The head of the 2 ← 0 band of ⁸¹Br¹⁹F

For the ¹Σ⁺ state of ⁸¹Br¹⁹F, let ρ = r/(1.768 Å) > 0 be the scaled bond length and z = 1 − 1/ρ. At rotational quantum number J, in cm⁻¹,

H_J = 0.3505(−d²/dρ² + J(J + 1)/ρ²) + V, V = 317700z² − 403000z³ − 496000z⁴ − 1458000z⁵ + 16000000z⁶.

The constant B = 0.3505 belongs to the reduced mass 15.386 u. V was fitted to CCSD(T)/def2-TZVPP energies from 1.57 to 2.10 Å (rms error 4 cm⁻¹ about its unrounded minimum) and made to keep a single well outside that range; the rounded numbers define H_J.

Its eigenvalues are E(v, J), v = 0, 1, …. The R branch has lines R(J) = E(2, J + 1) − E(0, J). Find a J at which they stop rising and turn back, and prove it. All claims are about this model, not about experiment.

Bounds, including derived ones, are rounded outwards (lower ones down, upper ones up). Widths come from the rounded bounds, not all of which are printed.

An uncertified grid solution has rotational constants B₀ = 0.349235 and B₂ = 0.344062. With m = J + 1 the lines are then near 1309.38 + 0.693297m − 0.005173m², highest at J ≈ 66.0. The centrifugal term −4Dm³, with D = 0.3505²/317700 = 3.87×10⁻⁷, moves this to 64.1, and the grid's own lines peak at J = 63. A proof needs opposite signs for

R(63) − R(62) = E(2, 64) − E(2, 63) − E(0, 63) + E(0, 62),
R(64) − R(63) = E(2, 65) − E(2, 64) − E(0, 64) + E(0, 63).

Upper bounds alone decide neither. Sharp lower bounds up to v = 2 need a rough one on v = 3. Sturm's theorem gives V ≥ 225000z² on z < 1. This Kratzer potential has the exact levels 225000·(1 − g/n²), with g = 225000/0.3505 = 641940.086 and n = v + ½ + √(g + (J + ½)²). Hence E(3, 62) ≥ 3296.1 (n = 807.145653), E(3, 63) ≥ 3339.2 (n = 807.224042), E(3, 64) ≥ 3382.9 (n = 807.303667) and E(3, 65) ≥ 3427.3 (n = 807.384529).

At J = 64, the 3 functions ρ^(933.3 + k) exp(−923ρ), k = 0, 1, 2, have Ritz values θ = 1778.70, 2427.15, 3067.17, rounded up. The residuals (H − θᵢ)φᵢ of the Ritz vectors have the Gram matrix

G ≈ [162.6, −55.51, 6.327; −55.51, 649.1, −179.9; 6.327, −179.9, 1585].

The distances to 3382.9 are d = 1604, 955.8, 315.7. Lehmann's lower bounds are the eigenvalues of the matrix form of Temple's formula,

θᵢδᵢⱼ − Gᵢⱼ/√(dᵢdⱼ) ≈ [1778.59, 0.04, −0.01; 0.04, 2426.46, 0.33; −0.01, 0.33, 3062.14],

namely E(0, 64) ≥ 1778.58, E(1, 64) ≥ 2426.46 and E(2, 64) ≥ 3062.14.

The table's first two rows take their upper bounds from ρ^933.3 to ρ^935.3, times exp(−923ρ), and each later row adds one power at either end. Widths of enclosures are relative to 2B = 0.701, the spacing of lines near the band's origin. Bounds that are not printed are kept to 7 decimals. Lehmann's times leave out optimizing the Kratzer potential and the exponents.

lower bounds | width of E(0, 64) | width of E(2, 64) | R(63) − R(62) | R(64) − R(63) | time
Kratzer | 7430% | 33400% | [−287, 287] | [−286, 287] | 300 ms
Lehmann, 3 functions | 17% | 718% | [−6, 6] | [−6, 6] | 30 ms
Lehmann, 5 functions | 0.0096% | 698% | [−4.9, 5.0] | [−4.9, 4.9] | 30 ms
Lehmann, 7 functions | 0.00014% | 1.2% | [0.000, 0.018] | [−0.011, 0.007] | 40 ms
Lehmann, 9 functions | 1.4×10⁻⁵% | 0.063% | [0.00882, 0.00968] | [−0.00257, −0.00163] | 50 ms
Lehmann, 11 functions | 1.4×10⁻⁵% | 0.0011% | [0.009261, 0.009277] | [−0.002090, −0.002072] | 60 ms
Lehmann, 13 functions | 1.4×10⁻⁵% | 2.9×10⁻⁵% | [0.0092687, 0.0092693] | [−0.0020811, −0.0020805] | 60 ms

Both signs are first decided with 9 functions. The last row gives

J | E(0, J) | E(2, J + 1) | R(J)
62 | [1690.7016078, 1690.7016079] | [3022.7133471, 3022.7133473] | [1332.0117392, 1332.0117395]
63 | [1734.3156811, 1734.3156812] | [3066.3366894, 3066.3366896] | [1332.0210082, 1332.0210085]
64 | [1778.6093468, 1778.6093469] | [3110.6282743, 3110.6282745] | [1332.0189274, 1332.0189277]

So the R branch of ⁸¹Br¹⁹F turns back at J = 63, about 22.6 cm⁻¹ above the band's origin. The rigid estimate 66.0 is 3 lines too late, and the corrected one, 64.1, is 1 line too late.

Gaps and ratios use the printed bounds unless stated. Intermediate decimals and uncertified values are each rounded from full precision.